From D towards DQG, one inequality at a time: ClSiC with Si–C at 2.9 Å, (7e, 7o)

The model geometry is Cs, with these bond lengths in Å: Si–C 1.73; Si–Cl 2.05. Angle: Cl–Si–C 132°. From there Si–C is set to 2.9 Å, the pieces moving rigidly. H is the Coulomb Hamiltonian of 7 electrons in the 7 natural orbitals of a ²A′ CASSCF/cc-pVDZ solution, with 15 inner orbitals (12 a′, 3 a″) kept full. This finite model is defined by its integrals in double precision, and its lower bounds say nothing about the continuum.

Orbitals (Cs labels; main atomic weights):
1 (a′): σ(Si–C); C 2s 72%, Si 3s 20%
2 (a′): σ*(Si–C); Si 3s 59%, C 2s 26%
3 (a″): π(Si–C); C 2p 51%, Si 3p 47%
4 (a′): C 2p
5 (a″): π*(Si–C); C 2p 49%, Si 3p 48%
6 (a′): σ(Si–C); Si 3p 43%, C 2p 43%
7 (a′): σ*(Si–C); C 2p 55%, Si 3p 35%

The determinant Φ with occupations |2221000⟩ and unpaired spins up lies at −785.9776 hartree. E is H's lowest doublet eigenvalue, in millihartree (mEh) from there, and −E will be called the correlation energy. Starting from the D lower bound, how much does each short violated inequality of type Q or G buy?

Energy bounds are rounded outwards (lower ones down, upper ones up). The gaps and percentages that follow come from the printed numbers.

⟨H⟩ is linear in the one- and two-electron density matrices (the moments), so its minimum under conditions that every state obeys is a lower bound, here certified in interval arithmetic. The minimizing moments are called the optimum. With annihilators a, occupations n = a†a and their total N, ⟨B†B⟩ ≥ 0 for any linear combination B of monomials aa (D), a†a† (Q) or a†a (G). With S_z = S = 1/2, the sum rules are ⟨X(N↑ − 4)⟩ = ⟨X(N↓ − 3)⟩ = ⟨XS₊⟩ = 0 for X = 1 or a†a.

Full CI (404 ²A′ functions) gives a state Ψ with the leading weights |2221000⟩ 0.494, |2201200⟩ 0.251, |2211100⟩ 0.190, |2111110⟩ 0.011, |1121011⟩ 0.0076, |2021020⟩ 0.0071 and occupations 1.960, 1.930, 1.254, 0.999, 0.746, 0.075, 0.037. With such a weight, Φ may lie well above the Hartree–Fock determinant, which would make relative gaps look smaller. Another doublet lies only about 21 mEh higher, so an optimum may resemble a mixture of states more than Ψ. Ψ proves E ≤ −162.0 and is numerically exact, so a lower bound's gap to that is its own slack. D gives E ≥ −3233.0, a gap of 1896% of the correlation energy, and DQG gives E ≥ −183.8 (13%, in 0.5 s). Each step below finds a few monomials that expose a violation in the last optimum, imposes the condition on all their combinations (a small block of its matrix), and minimizes again. Progress is given as a share of the way from D to DQG. Moments are uncertified, and those of the D optimum include the occupations 3.197, 3.441, 0.012, 0.006, 0.012, 0.260, 0.070.

Step 1. The optimum violates G on orbitals 1 [σ(Si–C)] and 2 [σ*(Si–C)]. For B = a†₂↑a₁↑, B†B = n₁↑(1−n₂↑) = n₁↑ − n₁↑n₂↑ has the mean 0.035 in Ψ, but −3.601 in that optimum. Then E ≥ −2864.1, up by 368.9, and 12% of the way.

Step 2. The optimum violates G on orbitals 1 [σ(Si–C)] and 2 [σ*(Si–C)]. For B = a†₂↓a₁↓, B†B = n₁↓(1−n₂↓) = n₁↓ − n₁↓n₂↓ has the mean 0.033 in Ψ, but −1.351 in that optimum. Then E ≥ −2669.6, up by 194.5, and 18% of the way.

Step 3. The optimum violates G on orbitals 1 [σ(Si–C)] and 3 [π(Si–C)]. For B = a†₁↑a₃↑, B†B = (1−n₁↑)n₃↑ = n₃↑ − n₁↑n₃↑ has the mean 0.014 in Ψ, but −1.069 in that optimum. Then E ≥ −2651.8, up by 17.8, and 19% of the way.

Step 4. The optimum violates G on orbitals 1 [σ(Si–C)], 2 [σ*(Si–C)] and 6 [σ(Si–C)]. Take B₁ = a†₂↑a₁↑ and B₂ = a†₆↑a₁↑.
rounded mean of | Ψ | after step 3
B₁†B₁ = n₁↑(1−n₂↑) = n₁↑ − n₁↑n₂↑ | 0.035 | 0.000
B₂†B₂ = n₁↑(1−n₆↑) = n₁↑ − n₁↑n₆↑ | 0.954 | −0.563
B₁†B₂ = −n₁↑a†₆↑a₂↑ | 0.026 | −1.716
The last column's −0.563 for B₂ is already impossible, and the cross term makes it worse. For B = B₁ + B₂, ⟨B†B⟩ = 0.000 − 0.563 − 2×1.716 = −3.995, against 1.041 in Ψ. Then E ≥ −2632.2, up by 19.6, and 20% of the way.

Step 5. The optimum violates G on orbitals 1 [σ(Si–C)] and 2 [σ*(Si–C)]. Take B₁ = a†₂↓a₁↓ and B₂ = a†₁↑a₂↑.
rounded mean of | Ψ | after step 4
B₁†B₁ = n₁↓(1−n₂↓) = n₁↓ − n₁↓n₂↓ | 0.033 | 0.000
B₂†B₂ = (1−n₁↑)n₂↑ = n₂↑ − n₁↑n₂↑ | 0.019 | −0.310
B₁†B₂ = a†₁↓a₂↓a†₁↑a₂↑ = a†₁↑a†₁↓a₂↓a₂↑ | 0.009 | −1.305
The last column's −0.310 for B₂ is already impossible, and the cross term makes it worse. For B = B₁ + B₂, ⟨B†B⟩ = 0.000 − 0.310 − 2×1.305 = −2.920, against 0.070 in Ψ. Then E ≥ −2471.5, up by 160.7, and 25% of the way.

Step 6. The optimum violates G on orbitals 2 [σ*(Si–C)] and 6 [σ(Si–C)]. For B = a†₂↑a₆↑, B†B = (1−n₂↑)n₆↑ = n₆↑ − n₂↑n₆↑ has the mean 0.022 in Ψ, but −1.033 in that optimum. Then E ≥ −2451.9, up by 19.6, and 26% of the way.

Step 7. The optimum violates Q on orbital 1 [σ(Si–C)]. For B = a†₁↑a†₁↓, B†B = (1−n₁↑)(1−n₁↓) = 1 − n₁↑ − n₁↓ + n₁↑n₁↓ has the mean 0.011 in Ψ, but −0.821 in that optimum. Then E ≥ −2403.1, up by 48.8, and 27% of the way.

Step 8. The optimum violates G on orbitals 2, 7 [σ*(Si–C)]. For B = a†₂↑a₇↑, B†B = (1−n₂↑)n₇↑ = n₇↑ − n₂↑n₇↑ has the mean 0.010 in Ψ, but −0.874 in that optimum. Then E ≥ −2362.0, up by 41.1, and 29% of the way.

Step 9. The optimum violates G on orbitals 2 [σ*(Si–C)] and 5 [π*(Si–C)]. For B = a†₂↑a₅↑, B†B = (1−n₂↑)n₅↑ = n₅↑ − n₂↑n₅↑ has the mean 0.018 in Ψ, but −0.626 in that optimum. Then E ≥ −2355.1, up by 6.9, and 29% of the way.

Step 10. The optimum violates G on orbitals 1 [σ(Si–C)], 2 [σ*(Si–C)], 3 [π(Si–C)] and 5 [π*(Si–C)]. Take B₁ = a†₁↑a₃↑ and B₂ = a†₂↑a₅↑.
rounded mean of | Ψ | after step 9
B₁†B₁ = (1−n₁↑)n₃↑ = n₃↑ − n₁↑n₃↑ | 0.014 | 0.000
B₂†B₂ = (1−n₂↑)n₅↑ = n₅↑ − n₂↑n₅↑ | 0.018 | 0.000
B₁†B₂ = a†₃↑a₁↑a†₂↑a₅↑ = −a†₂↑a†₃↑a₅↑a₁↑ | 0.000 | 0.598
In the last column B₁ has a mean square of about zero, which by Cauchy–Schwarz leaves no room for such a cross term. For B = B₁ − B₂, ⟨B†B⟩ = 0.000 + 0.000 − 2×0.598 = −1.196, against 0.032 in Ψ. Then E ≥ −2338.4, up by 16.7, and 29% of the way.

Some later steps, taken in the same way:
step | type | the block's lowest eigenvalue | E ≥ | of the way | gap over −E
15 | G | −0.96 | −2239.9 | 33% | 1283%
20 | Q | −0.49 | −2146.3 | 36% | 1225%
30 | Q | −0.34 | −2038.2 | 39% | 1158%
40 | Q | −0.22 | −1962.0 | 42% | 1111%

At step 10, withdrawing the block of step 1, 2, 3, 4, 5, 6, 7, 8, 9 or 10 would cost under 0.1, under 0.1, under 0.1, 16.4, 252.3, 82.1, 43.5, 42.3, under 0.1 or 16.7 mEh. After step 40, the whole matrices still have an eigenvalue of −1.5 in Q and −3.7 in G.